Onsager's bound for U⁴⁸⁺

In atomic units and in the continuum, 44 electrons around a fixed charge 92 have H = Σ (pᵢ²/2 − 92/rᵢ) + Σ 1/rᵢⱼ, with 946 pairs. Bound the lowest energy E.

Final and intermediate bounds are rounded outwards (lower ones down, upper ones up), with their coefficients rounded in the safe direction. Gaps and percentages come from the printed numbers.

1. Bare shells. The repulsion is positive and can be dropped. The levels −4232/n², with 2n² places each, fill as 2, 8, 18, 16, so E ≥ −4232·(2 + 8/4 + 18/9 + 16/16) ≥ −29630.

2. Screened shells. Let v = δ/(e^(δr) − 1). Lowering the centrifugal 1/r² to v² + δv makes −92v solvable (Eckart), with levels −(92/n − nδ/2)²/2 for all ℓ < n. Once n²δ ≥ 184 a level counts as 0, which is higher. Their filled sum is at least
S = −(92 − δ/2)² − 4(46 − δ)² − 9(92/3 − 3δ/2)² − 8(23 − 2δ)² = −29624 + 2024δ − 113δ²/2.
A cloud with potential Q(1/r − v) turns p²/2 − 92/r into Q/92 of the screened operator plus 1 − Q/92 of the bare one, and each is filled separately.

3. One kernel for everything. The kernel w = 1/r − v has a positive Fourier transform (Mathieu's inequality), and w(0) = δ/2. So the w-energy of 44 unit charges and a central −Q, self-energies included, isn't negative: Σ 1/rᵢⱼ ≥ QΣ w(rᵢ) − (44 + Q²)δ/4. Here and below, the rows show the best Q from a scan of integers, and a few others.
Q = 22: E ≥ (11/46)S − (35/46)·29630 − (44/4 + 484/4)δ ≥ −29630 + 352δ − 13.52δ², at least −27340 for δ = 13.
Q = 29: E ≥ (29/92)S − (63/92)·29630 − (44/4 + 841/4)δ ≥ −29630 + 416.7δ − 17.81δ², at least −27200 for δ = 12.
Q = 44: E ≥ (11/23)S − (12/23)·29630 − (44/4 + 1936/4)δ ≥ −29630 + 473δ − 27.03δ², at least −27570 for δ = 8.7.

4. Onsager's inequality. The kernel (1 − e^(−μr))/r < 1/r is positive definite, and completing its square about a potential u(r)/r with u(0) = 0 gives Σ 1/rᵢⱼ ≥ Σ u(rᵢ)/rᵢ − ½∫(u′² + u″²/μ²)dr − 22μ. For u = Q(1 − rv) the integral term is Q²(δ + δ³/(5μ²))(15 − π²)/36, and (15 − π²)/36 < 1/7. The best μ/δ is near (Q²/385)^(1/3).
Q = 22, μ = 1.1δ: E ≥ (11/46)S − (35/46)·29630 − (484/7 + 484/(35·1.1²) + 44·1.1/2)δ ≥ −29630 + 379.2δ − 13.52δ², at least −26980 for δ = 14.
Q = 33, μ = 1.4δ: E ≥ (33/92)S − (59/92)·29630 − (1089/7 + 1089/(35·1.4²) + 44·1.4/2)δ ≥ −29630 + 523.7δ − 20.27δ², at least −26250 for δ = 13.
Q = 44, μ = 1.7δ: E ≥ (11/23)S − (12/23)·29630 − (1936/7 + 1936/(35·1.7²) + 44·1.7/2)δ ≥ −29630 + 634.8δ − 27.03δ², at least −25910 for δ = 12.
Q = 50, μ = 1.9δ: E ≥ (25/46)S − (21/46)·29630 − (2500/7 + 2500/(35·1.9²) + 44·1.9/2)δ ≥ −29630 + 681.2δ − 30.71δ², at least −25860 for δ = 11.

5. A trial state. For this bound, take the filling 1s² 2p⁶ 2s² 3d¹⁰ 3s² 3p⁶ 4f¹⁴ 4s², which needn't be the atom's own. Average over determinants and drop exchange. By Newton's theorem each pair repels by at most ⟨1/r⟩ of its later member, so each subshell sees a point charge Z* and can be hydrogenic. Within a nodeless one there is a further factor 1 − C(4n, 2n)/16ⁿ, at most 5/8 for 1s, 0.73 for 2p, 0.78 for 3d and 0.81 for 4f. Some combination of hydrogenic 1s, 2s, 3s and 4s is orthogonal to the 1s, 2s and 3s already chosen, and serves as 4s with energy at most −Z*²/32; likewise for 2s, 3s and 3p.
1s²: Z* = 92 − 5/16 = 91.6875, energy −2·91.6875²/2 ≤ −8406
2p⁶: Z* = 92 − 2 − 2.5·0.73 = 88.175, energy −6·88.175²/8 ≤ −5831
2s²: Z* = 92 − 8 − 0.5 = 83.5, energy −2·83.5²/8 ≤ −1743
3d¹⁰: Z* = 92 − 10 − 4.5·0.78 = 78.49, energy −10·78.49²/18 ≤ −3422
3s²: Z* = 92 − 20 − 0.5 = 71.5, energy −2·71.5²/18 ≤ −568
3p⁶: Z* = 92 − 22 − 2.5 = 67.5, energy −6·67.5²/18 ≤ −1518
4f¹⁴: Z* = 92 − 28 − 6.5·0.81 = 58.735, energy −14·58.735²/32 ≤ −1509
4s²: Z* = 92 − 42 − 0.5 = 49.5, energy −2·49.5²/32 ≤ −153
The sum gives E ≤ −23150.

Result: −25860 ≤ E ≤ −23150. Relative to the trial state's total binding, 23150, the gaps are 28.0% (no repulsion), 17.5% (Onsager, one kernel) and 11.7% (Onsager). Screening with Q = 50 closes 58.2% of the first gap.

Uncertified slack: at Q = 50 and δ = 11 the true one-particle levels are 1s² −3965, 2s² −816, 2p⁶ −810, 3s² −267, 3p⁶ −262, 3d¹⁰ −253, 4s² −109, 4p⁶ −106, 4d⁸ −99. They sum to about −20704, against (25/46)S − (21/46)·29630 ≈ −21242, so step 2 loses 538. A numerical mean field with exchange gives −24106, which is 956 below the trial bound. That leaves 1216 of the gap 2710 to Onsager's step and that estimate's own error.

Second case. Onsager's bound for Rg⁶⁷⁺. 44 electrons around a fixed charge 111 have H = Σ (pᵢ²/2 − 111/rᵢ) + Σ 1/rᵢⱼ, with 946 pairs.

1. Bare shells. The levels −12321/(2n²), with 2n² places each, fill as 2, 8, 18, 16, so E ≥ −(12321/2)·(2 + 8/4 + 18/9 + 16/16) = −86247/2 ≥ −43130.

2. Screened shells. Their filled sum is at least
S = −(111 − δ/2)² − 4(111/2 − δ)² − 9(37 − 3δ/2)² − 8(111/4 − 2δ)² = −86247/2 + 2442δ − 113δ²/2.

3. Onsager's inequality. The kernel (1 − e^(−μr))/r < 1/r is positive definite, and completing its square about a potential u(r)/r with u(0) = 0 gives Σ 1/rᵢⱼ ≥ Σ u(rᵢ)/rᵢ − ½∫(u′² + u″²/μ²)dr − 22μ. The best μ/δ is near (Q²/385)^(1/3).
Q = 22, μ = 1.1δ: E ≥ (22/111)S − (89/111)·43130 − (484/7 + 484/(35·1.1²) + 44·1.1/2)δ ≥ −43130 + 379.2δ − 11.20δ², at least −39930 for δ = 17.
Q = 33, μ = 1.4δ: E ≥ (11/37)S − (26/37)·43130 − (1089/7 + 1089/(35·1.4²) + 44·1.4/2)δ ≥ −43130 + 523.7δ − 16.80δ², at least −39060 for δ = 16.
Q = 44, μ = 1.7δ: E ≥ (44/111)S − (67/111)·43130 − (1936/7 + 1936/(35·1.7²) + 44·1.7/2)δ ≥ −43130 + 634.8δ − 22.40δ², at least −38640 for δ = 14.
Q = 51, μ = 1.9δ: E ≥ (17/37)S − (20/37)·43130 − (2601/7 + 2601/(35·1.9²) + 44·1.9/2)δ ≥ −43130 + 688.0δ − 25.96δ², at least −38580 for δ = 13.

4. A trial state.
1s²: Z* = 111 − 5/16 = 110.6875, energy −2·110.6875²/2 ≤ −12251
2p⁶: Z* = 111 − 2 − 2.5·0.73 = 107.175, energy −6·107.175²/8 ≤ −8614
2s²: Z* = 111 − 8 − 0.5 = 102.5, energy −2·102.5²/8 ≤ −2626
3d¹⁰: Z* = 111 − 10 − 4.5·0.78 = 97.49, energy −10·97.49²/18 ≤ −5280
3s²: Z* = 111 − 20 − 0.5 = 90.5, energy −2·90.5²/18 ≤ −910
3p⁶: Z* = 111 − 22 − 2.5 = 86.5, energy −6·86.5²/18 ≤ −2494
4f¹⁴: Z* = 111 − 28 − 6.5·0.81 = 77.735, energy −14·77.735²/32 ≤ −2643
4s²: Z* = 111 − 42 − 0.5 = 68.5, energy −2·68.5²/32 ≤ −293
The sum is −35111, and rounding up, E ≤ −35110.

Result: −38580 ≤ E ≤ −35110. Relative to the trial state's total binding, 35110, the gaps are 22.8% (no repulsion) and 9.9% (Onsager). Screening with Q = 51 closes 56.7% of the first gap.

Uncertified slack: at Q = 51 and δ = 13 the true one-particle levels are 1s² −5839, 2s² −1247, 2p⁶ −1241, 3s² −438, 3p⁶ −432, 3d¹⁰ −420, 4s² −194, 4p⁶ −190, 4d⁸ −181. They sum to about −32262, against (17/37)S − (20/37)·43130 ≈ −32928, so step 2 loses 666. A numerical mean field with exchange gives −36351, which is 1241 below the trial bound. That leaves 1563 of the gap 3470 to Onsager's step and that estimate's own error.